Lowest level of a polyomino of 18 squares with free and repulsive walls

· · A · · · · ·
· · B C D · · ·
E F G H I J K L
M N O P Q R · ·

In the union of these 18 unit squares, a particle has the energy ∫|∇ψ|² + ∮αψ², so that ∂ψ/∂n + αψ = 0 on the boundary. Here α = 2 along the left of AB, the top of CD and the bottom of KL; and α = 0 (free, or Neumann) on every other wall. Bound the lowest eigenvalue λ, in the continuum. Then bound the probabilities of some well-occupied squares.

Bounds, including those on probabilities, are rounded outwards (lower ones down, upper ones up). Gaps and the probabilities' ranges come from the printed bounds.

A constant ψ gives λ ≤ (2×6)/18 = 2/3. Along a straight run of squares, the energy per unit probability is at least the lowest level of an interval with the same length and end coefficients.

direction | runs | length | α at the ends | level ≥
along x | A | 1 | 0, 2 | 1.159
along x | BCD | 3 | 0, 2 | 0.202
along x | EFGHIJKL | 8 | 0, 0 | 0
along x | MNOPQR | 6 | 0, 0 | 0
along y | ABGO | 4 | 0, 0 | 0
along y | CHP, DIQ | 3 | 0, 2 | 0.202
along y | EM, FN, JR | 2 | 0, 0 | 0
along y | K, L | 1 | 0, 2 | 1.159

No square's two runs are cheaper than E's, so slicing gives only λ ≥ 0.

From above, try a piecewise bilinear ψ with these corner values:

 ·  ·  1  2  ·  ·  ·  ·  ·
 ·  ·  1  3  2  2  ·  ·  ·
19 17  8  7  6  6  4  2  1
19 17 14 11  9  7  4  1  1
19 18 15 12 10  8  7  ·  ·

Summed over A to R, ∫|∇ψ|² = (16 + 192 + 102 + 96 + 24 + 306 + 178 + 88 + 34 + 40 + 40 + 4 + 16 + 60 + 60 + 30 + 30 + 52)/6 = 228 and ∫ψ² = (118 + 906 + 780 + 624 + 11676 + 7200 + 3688 + 2494 + 1780 + 1012 + 292 + 58 + 11998 + 9246 + 6114 + 3984 + 2616 + 1546)/36 = 1837. The integral of ψ² is 131/3 where α = 2. So λ ≤ 86/501 ≤ 0.1717.

Hersch's method gives each shared edge its own number p, and adds p∫ψ² over that edge to the energy on one side and −p∫ψ² on the other, which changes nothing in total. Each square then separates into intervals with these Robin coefficients at their ends (α at walls), and λ is at least the lowest square's level. The table gives each interval's two coefficients and its ground state, with rounded constants and coordinates measured within the square, and adds up the exact levels, each rounded down.

square | x ends: ground state | y ends: ground state | level ≥
A | (2, 0): cos(1.08(1−x)) | (−0.77, 0): cosh(1.01(1−y)) | 1.159 − 1.015 = 0.144
B | (2, 0.23): sin(1.21x + 0.55) | (−1.11, 0.77): cosh(1.15(1−y) + 0.80) | 1.471 − 1.334 = 0.137
C | (−0.23, 0.15): cosh(0.343(1−x) + 0.47) | (−0.54, 2): sin(0.504(1−y) + 0.25) | −0.118 + 0.254 = 0.136
D | (−0.15, 0): cosh(0.397(1−x)) | (−0.52, 2): sin(0.541(1−y) + 0.26) | −0.158 + 0.292 = 0.134
E | (0, 0.15): cos(0.378x) | (−0.01, 0): cosh(0.100(1−y)) | 0.142 − 0.011 = 0.131
F | (−0.15, 0.47): cos(0.474x + 0.31) | (−0.09, 0): cosh(0.305(1−y)) | 0.225 − 0.093 = 0.132
G | (−0.47, 0.16): cosh(0.654(1−x) + 0.25) | (−0.17, 1.11): cos(0.753y + 0.22) | −0.429 + 0.566 = 0.137
H | (−0.16, 0.18): sinh(0.0935(1−x) + 0.58) | (−0.25, 0.54): cos(0.376y + 0.59) | −0.009 + 0.141 = 0.132
I | (−0.18, 0.12): cosh(0.289(1−x) + 0.44) | (−0.18, 0.52): cos(0.470y + 0.37) | −0.084 + 0.220 = 0.136
J | (−0.12, 0.97): cos(0.753x + 0.16) | (−0.38, 0): cosh(0.658(1−y)) | 0.566 − 0.434 = 0.132
K | (−0.97, 0.77): cosh(1.01(1−x) + 1.0) | (2, 0): cos(1.08(1−y)) | −1.011 + 1.159 = 0.148
L | (−0.77, 0): cosh(1.01(1−x)) | (2, 0): cos(1.08(1−y)) | −1.015 + 1.159 = 0.144
M | (0, 0.13): cos(0.353x) | (0, 0.01): cos(0.0998y) | 0.124 + 0.009 = 0.133
N | (−0.13, 0.21): cos(0.227x + 0.52) | (0, 0.09): cos(0.296y) | 0.051 + 0.087 = 0.138
O | (−0.21, 0.24): sinh(0.142(1−x) + 0.68) | (0, 0.17): cos(0.401y) | −0.021 + 0.160 = 0.139
P | (−0.24, 0.19): cosh(0.312(1−x) + 0.71) | (0, 0.25): cos(0.480y) | −0.098 + 0.230 = 0.132
Q | (−0.19, 0.19): exp(−0.19x) | (0, 0.18): cos(0.412y) | −0.037 + 0.169 = 0.132
R | (−0.19, 0): cosh(0.450(1−x)) | (0, 0.38): cos(0.580y) | −0.203 + 0.336 = 0.133

Hence λ ≥ 0.131, set by E. Subdividing tightens this. Each row below uses the optimal p on its grid for the lower bound, and Rayleigh–Ritz with piecewise biquadratic functions for the upper one. Graded parts grow as 1:3:5:… from both ends.

parts per side | numbers p | functions | lower | upper | gap/upper | time
1 | 24 | 97 | 0.135 | 0.153 | 12% | 6 ms
2 equal | 120 | 337 | 0.1414 | 0.1496 | 5.5% | 10 ms
4 graded | 528 | 1249 | 0.1458 | 0.1481 | 1.6% | 30 ms
8 graded | 2208 | 4801 | 0.14722 | 0.14784 | 0.42% | 0.1 s
16 graded | 9024 | 18817 | 0.14763 | 0.14779 | 0.11% | 0.8 s

Add a potential ±v where the ground state has probability P. As a trial state it gives λ(±v) ≤ λ ± vP, so with λ ≤ 0.14779, Hersch's lower bounds on λ(+v) and λ(−v) confine P.

place | v | λ(+v) ≥ | λ(−v) ≥ | proved range of P | best trial state
M | 0.05 | 0.15618 | 0.13837 | 16.7% to 18.9% | 17.8%
E | 0.05 | 0.15584 | 0.13872 | 16.1% to 18.2% | 17.1%
N | 0.1 | 0.16106 | 0.13325 | 13.2% to 14.6% | 13.9%
F | 0.1 | 0.15900 | 0.13544 | 11.2% to 12.4% | 11.8%